Lehmann's bounds on two ¹Σ⁺ levels of CHeH⁷⁺ (line with spacings R and 2R, R = 0.8 bohr)

Two electrons move in the continuum around fixed nuclei: C, He and H lie on a line in that order, with spacings R and 2R, where R = 0.8. In atomic units Ĥ = h₁ + h₂ + 1/r₁₂, with h = −∇²/2 − 6/r_C − 2/r_He − 1/r_H. Energies omit the nuclear repulsion, 12/0.8 + 2/1.6 + 6/2.4 = 18.75. The point group is C∞v, of whose rotations about the z axis only multiples of 45° are used to sort the states. In the sector ¹Σ⁺ (totally symmetric), the levels are E₀ ≤ E₁ ≤ …, with each multiplet counted once. Enclose the lowest few together.

Energy bounds are rounded outwards (lower ones and ρ down, upper ones up), and certified gaps are rounded up. The height above E₀ and its percentage come from the printed bounds.

The states of h below −3 are counted by the eigenvalues above 1 of its Birman–Schwinger kernel. Expanding that in 1518 Sturmians, with a bound on the rest, shows that eigenvalue number 16 is at most 0.931, so there are only 15: 7×σ + 3×π + δ. Gaussian orbitals |i⟩ approximate those, and 3×π + 6×σ + δ more allow for correlation. Bounds on their residuals prove h ≥ Σ eᵢ|i⟩⟨i| − 3(1 − P), where P projects on all 29. These are the main ones used below, with their radius about the centre of charge, their mean inverse distance from each kind of centre (which shows where they sit) and their e:

orbital | √⟨r²⟩ | ⟨1/r_C⟩ | ⟨1/r_He⟩ | ⟨1/r_H⟩ | e
1σ | 0.520 | 5.99 | 1.27 | 0.42 | −20.943
2σ | 0.625 | 1.60 | 2.60 | 0.57 | −9.184
3σ | 1.20 | 1.59 | 0.79 | 0.36 | −6.370
4σ | 1.3 | 0.98 | 1.15 | 0.90 | −4.793
5σ | 1.6 | 0.83 | 1.08 | 0.54 | −4.190
6σ | 2.2 | 0.72 | 0.57 | 0.55 | −3.198
7σ | 2.1 | 0.71 | 0.65 | 0.93 | −3.144

Without repulsion a configuration has its bare energy, the sum of its e. A state with an electron outside P is only known to lie above −20.943 − 3 = −23.943, a ceiling on every bound from these orbitals. Bazley's projection restores part of the repulsion: by Cauchy–Schwarz, 1/r₁₂ is at least the operator that is (Q r₁₂ Q)⁻¹ on a set Q of configurations and 0 elsewhere, so that replacement lowers every level.

Alone in Q, a configuration is lifted by 1/⟨r₁₂⟩, which is less than its true ⟨1/r₁₂⟩, while the others stay at their bare energies. The lowest few are:

sector | configuration | bare | ⟨r₁₂⟩ | bare + 1/⟨r₁₂⟩ | ⟨1/r₁₂⟩
¹Σ⁺ | (1σ)² | −20.943 − 20.943 = −41.886 | 0.3660 | −39.15 | 3.74
¹Σ⁺ | 1σ 2σ | −20.943 − 9.184 = −30.127 | 0.8216 | −28.91 | 1.61
¹Σ⁺ | 1σ 3σ | −20.943 − 6.370 = −27.313 | 0.9181 | −26.22 | 1.53
¹Σ⁺ | 1σ 4σ | −20.943 − 4.793 = −25.736 | 1.482 | −25.06 | 0.980
¹Σ⁺ | 1σ 5σ | −20.943 − 4.190 = −25.133 | 1.524 | −24.48 | 0.824
¹Σ⁺ | 1σ 6σ | −20.943 − 3.198 = −24.141 | 1.984 | −23.64 | 0.733
¹Σ⁺ | 1σ 7σ | −20.943 − 3.144 = −24.087 | 2.175 | −23.63 | 0.672

That projection supplies a ρ ≤ Eₙ. Take the lowest n Ritz functions ψ of K correlated Gaussians, with upper bounds λ and residuals r = (Ĥ − λ)ψ. If their matrix of (Ĥ − x)(Ĥ − ρ) has k negative eigenvalues, then at least k levels lie between x and ρ, so Eₙ₋ₖ > x. That is Lehmann's bound. Even with half its kinetic energy, h is certified to stay above −42. So with T the electrons' kinetic energy and any s > 0, Ĥ + c ≥ (T + s)/2 for c = 84 + s/2. Dividing the product by Ĥ + c gives a weighted bound, in which (ρ + c)μ takes the place of ‖r‖² when x is near λ, for a certified μ ≥ 2⟨r|(T + s)⁻¹|r⟩. For comparison, "one by one" estimates the gap from applying that to single functions from the top down, each taking as its ρ the better of the result for the level above and Bazley's bound on it.

¹Σ⁺ has 13·14/2 (σ⊗σ) + 6·7/2 (π⊗π) + 2·3/2 (δ⊗δ) = 115 configurations. With Q made from the lowest orbitals:

orbitals | size of Q | E₀ ≥ | E₁ ≥ | E₂ ≥
1 | 1 | −39.154 | −30.127 | −27.313
2 | 3 | −39.110 | −28.877 | −27.313
4 | 4 | −39.102 | −28.874 | −27.313
5 | 7 | −39.049 | −28.868 | −26.178
7 | 16 | −39.034 | −28.823 | −26.170
15 | 35 | −39.009 | −28.798 | −26.123
22 | 71 | −38.922 | −28.730 | −26.036
29 | 115 | −38.562 | −28.647 | −25.946

Take n = 2, ρ = −25.946, s = 20 and c = 94. In brackets is each Ritz value's gap to its weighted lower bound, with both rounded outwards:

K | λ₀ | λ₁ | seconds
8 | −38.113 (2.355) | −28.265 (10.920) | 0.4
16 | −38.261 (0.524) | −28.535 (2.797) | 0.9
32 | −38.295 (0.062) | −28.583 (0.553) | 1.9
64 | −38.2996 (0.0060) | −28.592 (0.067) | 4.3
128 | −38.30003 (0.00054) | −28.5935 (0.0052) | 12
256 | −38.300065 (0.000066) | −28.59362 (0.00080) | 41

At K = 256, the certified gaps compare with the estimates from the matrix's diagonal alone:

level | ‖r‖²/(ρ − λ) | unweighted gap | μ(ρ + c)/(ρ − λ) | weighted gap | one by one
E₀ | 7.90/12.354065 ≈ 0.64 | 0.65 | 1.19×10⁻⁵·68.054/12.354065 ≈ 6.6×10⁻⁵ | 0.000066 | 8.0×10⁻⁵
E₁ | 6.64/2.64762 ≈ 2.5 | 2.6 | 3.05×10⁻⁵·68.054/2.64762 ≈ 0.00078 | 0.00080 | 0.00078

level | leading configurations (uncertified) | best enclosure | height above E₀
E₀ | (1σ)² 99% | [−38.300131, −38.300065] | —
E₁ | 1σ 2σ 98% | [−28.59442, −28.59362] | [9.705645, 9.706511] (±0.0045%)